Ising model on the NbO net, with J₁, J₂, J₃ and Y

The infinite NbO net consists of the integer points (x, y, z) with one or two odd coordinates, with metric R² = x² + y² + z². Each site has a spin σ = ±1, and H = Σ J σᵢσⱼ + Σ Y σᵢσⱼσₖσₗ, counting each pair once, with couplings labelled by symmetry class. Y acts on every image of the tetrahedron (1,0,0), (0,1,0), (1,1,0), (1,0,1) (8 per site).

class | R² | example | pairs per site
1 | 1 | (1,0,0) to (1,1,0) | 2
2 | 2 | (1,0,0) to (0,1,0) | 4
3 | 3 | (1,1,0) to (0,0,1) | 4

Bound the ground-state energy per site, E₀, for (J₁, J₂, J₃, Y) = (−3, 2, 1, 1), (3, 1, −1, −1), (3, −1, 1, 1) and (−6, 1, −1, 1).

With spatial averages C = ⟨σᵢσⱼ⟩ and U = ⟨σᵢσⱼσₖσₗ⟩, the energy per site is E = 2J₁C₁ + 4J₂C₂ + 4J₃C₃ + 8YU. An inequality that holds in every state of a small cluster can be averaged over all the cluster's symmetry images. That makes it a linear constraint on these moments in any configuration, periodic or not. Below, a, b, c, … are the values on a cluster's sites, in order, and brackets give the classes of their pairs. Each step adds a constraint that the last optimum violates, and minimizes E again. The steps were picked from a wider search, with the final certificate known.

For (−3, 2, 1, 1), E = −6C₁ + 8C₂ + 4C₃ + 8U. Term by term, E ≥ −26 at the moments (C₁, C₂, C₃, U) = (1, −1, −1, −1).
On the right triangle a (1,0,0), b (0,1,0), c (1,1,0) [ac, bc in class 1; ab in 2], ⟨(a+b−c)²⟩ = 3 − 4C₁ + 2C₂ ≥ 1, as the sum is odd, so L₁ = 1 − 2C₁ + C₂ ≥ 0. It was −2 at the last optimum; now linear programming gives E ≥ −20 at (0, −1, −1, −1).
On the equilateral triangle a (1,0,0), b (0,1,0), c (0,0,1) [all pairs in class 2], (a+b+c)² ≥ 1 gives L₂ = 1 + 3C₂ ≥ 0. It was −2; now E ≥ −50/3 at (1/3, −1/3, −1, −1).
On the tetrahedron a (1,0,0), b (0,1,0), c (1,1,0), d (1,0,1) [ac, ad, bc in 1; ab, cd in 2; bd in 3; abcd in U], ⟨(1−a)(1+b)(1−c)(1+d) + (1+a)(1−b)(1+c)(1−d)⟩ = 2 − 2C₁ − 4C₂ + 2C₃ + 2U, so L₃ = 1 − C₁ − 2C₂ + C₃ + U ≥ 0. It was −2/3; now E ≥ −14 at (1/3, −1/3, −1/3, −1).
On the sites of L₃, ⟨(1−a)(1−b)(1+c)(1+d) + (1+a)(1+b)(1−c)(1−d)⟩ = 2 − 6C₁ + 4C₂ − 2C₃ + 2U, so L₄ = 1 − 3C₁ + 2C₂ − C₃ + U ≥ 0. It was −4/3; now E ≥ −40/3 at (0, −1/3, −2/3, −1).
On the sites of L₃, ⟨(1−a)(1−b)(1−c)(1−d) + (1+a)(1+b)(1+c)(1+d)⟩ = 2 + 6C₁ + 4C₂ + 2C₃ + 2U, so L₅ = 1 + 3C₁ + 2C₂ + C₃ + U ≥ 0. It was −4/3; now E ≥ −34/3 at (1/3, −1/3, −1, −1/3).
The certificate is E + 34/3 = (10/3)L₂ + (9/2)L₃ + 2L₄ + (3/2)L₅, in which no term is negative. From above, a search of periodic cells suggests σ = −1 only where z ≡ 0 mod 2 (6-site cell). Per cell 4 of 12, 16 of 24 and 24 of 24 pairs are antiparallel, which matches the optimum, so E₀ = −34/3.
Relative to the ordering energy (a uniformly random configuration’s energy minus this one’s), 34/3, the gap went 129%, 76%, 47%, 24%, 18%, 0, and dropping one constraint reopens it to 24% (L₃), 24% (L₄) or 18% (L₅). Dropping just L₂ costs nothing. For general couplings the multipliers are (4J₂ + 12J₃ − 2J₁ − 16Y)/3 on L₂, (6J₃ − J₁)/2 on L₃, 4Y − 2J₃ on L₄ and (J₁ − 2J₃ + 8Y)/2 on L₅. Varying Y alone, the proof holds for 5/8 ≤ Y ≤ 13/8.

For (3, 1, −1, −1), E = 6C₁ + 4C₂ − 4C₃ − 8U. With L₁ to L₅, E ≥ −18 at (−1, 0, 1, 1).
On the sites of L₁, (a+b+c)² ≥ 1 gives L₆ = 1 + 2C₁ + C₂ ≥ 0. It was −1; now E ≥ −46/3 at (−1/3, −1/3, 1, 1).
On the tetrahedron a (1,0,0), b (0,1,0), c (1,1,0), d (1,0,1), add these lines, whose means follow the arrows:
  ac → C₁
  −bd → −C₃
  −abcd → −U
Over 2⁴ states the least sum is −1, so L₇ = 1 + C₁ − C₃ − U ≥ 0. It was −4/3; now E ≥ −10 at (−1/3, −1/3, −1/3, 1).
On a (1,0,0), b (0,1,0), c (1,1,0), d (0,0,1), e (1,0,1) [ac, ae, bc, de in 1; ab, ad, bd, ce in 2; be, cd in 3], ⟨(a+b+c+d+e)²⟩ = 5 + 8C₁ + 8C₂ + 4C₃ ≥ 1, so L₈ = 1 + 2C₁ + 2C₂ + C₃ ≥ 0. It was −2/3; now E ≥ −86/9 at (−1/9, −1/3, −1/9, 1).
On a (1,0,0), b (0,1,0), c (1,1,0), d (0,0,1), e (1,0,1), add:
  bd → C₂
  −(abce + acde) → −2U
Over 2⁵ states the least sum is −1, so L₉ = 1 + C₂ − 2U ≥ 0. It was −4/3; now E ≥ −22/3 at (−1/3, −1/3, 1/3, 1/3).
The certificate is E + 22/3 = (1/3)L₂ + (14/3)L₇ + (2/3)L₈ + (5/3)L₉. Take σ = −1 only at (1,0,0), (0,1,0), (0,1,1), with periods (2,0,0), (0,2,0), (0,0,2) (6-site cell). Per cell 8 of 12, 16 of 24 and 8 of 24 pairs are antiparallel, which matches the optimum, so E₀ = −22/3.
Relative to the ordering energy, 22/3, the gap went 145%, 109%, 36%, 30%, 0, and dropping one constraint reopens it to 3.6% (L₂), 91% (L₇) or 30% (L₉). Dropping just L₈ costs nothing. As U = 1/3 + (1/6)L₂ − (1/2)L₉, any configuration within ε of E₀ has 1/3 − (3/10)ε ≤ U ≤ 1/3 + (1/2)ε.

For (3, −1, 1, 1), E = 6C₁ − 4C₂ + 4C₃ + 8U. With L₁ to L₉, E ≥ −14 at (−1, 1, 1, −1).
On the sites of L₃, ⟨(1−a)(1+b)(1+c)(1−d) + (1+a)(1−b)(1−c)(1+d)⟩ = 2 + 2C₁ − 4C₂ − 2C₃ + 2U, so L₁₀ = 1 + C₁ − 2C₂ − C₃ + U ≥ 0. It was −4; now E ≥ −8 at (0, 0, 0, −1).
On the sites of L₉, add:
  bd → C₂
  abce + acde → 2U
Over 2⁵ states the least sum is −1, so L₁₁ = 1 + C₂ + 2U ≥ 0. It was −1; now E ≥ −38/5 at (−1/5, 1/5, −1/5, −3/5).
On the octahedron a (1,0,0), b (0,1,0), c (1,1,0), d (0,0,1), e (1,0,1), f (0,1,1), add:
  abce + abcf + acde + adef + bcdf + bdef → 6U
Over 2⁶ states the least sum is −2, so L₁₂ = 1 + 3U ≥ 0. It was −4/5; now E ≥ −22/3 at (−1/3, 1/3, −1/3, −1/3).
The certificate is E + 22/3 = 3L₃ + (5/2)L₅ + (3/2)L₁₀ + (1/3)L₁₂. Take σ = +1 only at (1,0,0), (0,0,1), with periods (2,0,0), (0,2,0), (0,0,2) (6-site cell). Per cell 8 of 12, 8 of 24 and 16 of 24 pairs are antiparallel, which matches the optimum, so E₀ = −22/3.
Relative to the ordering energy, 22/3, the gap went 91%, 9.1%, 3.6%, 0, and dropping one constraint reopens it to 55% (L₃), 30% (L₅), 55% (L₁₀) or 3.6% (L₁₂). The simpler choice of σ = +1 only where x + y ≡ 0 mod 2 (3-site cell) has moments (−1/3, −1/3, 1, −1/3), so the certificate's nonzero term is L₃ = 8/3, and it lies 3·(8/3) = 8 above the lower bound.

For (−6, 1, −1, 1), E = −12C₁ + 4C₂ − 4C₃ + 8U. With L₁ to L₁₂, E ≥ −20/3 at (1/3, 1/3, 1/3, −1/3).
The certificate is E + 20/3 = L₃ + 4L₄ + L₁₀ + (2/3)L₁₂. Take σ = +1 only at (0,1,0), with periods (2,0,0), (0,2,0), (0,0,2) (6-site cell). Per cell 4 of 12, 8 of 24 and 8 of 24 pairs are antiparallel, which matches the optimum, so E₀ = −20/3.
Relative to the ordering energy, 20/3, dropping one constraint reopens the gap to 40% (L₃), 93% (L₄), 20% (L₁₀) or 8.0% (L₁₂). As C₃ = 1/3 + (1/4)L₃ − (1/4)L₄ − (1/2)L₁₀ + (1/6)L₁₂, any configuration within ε of E₀ has 1/3 − (1/2)ε ≤ C₃ ≤ 1/3 + (1/4)ε.

The searches whose results were kept took 0.2 s, with candidate clusters and inequalities already listed.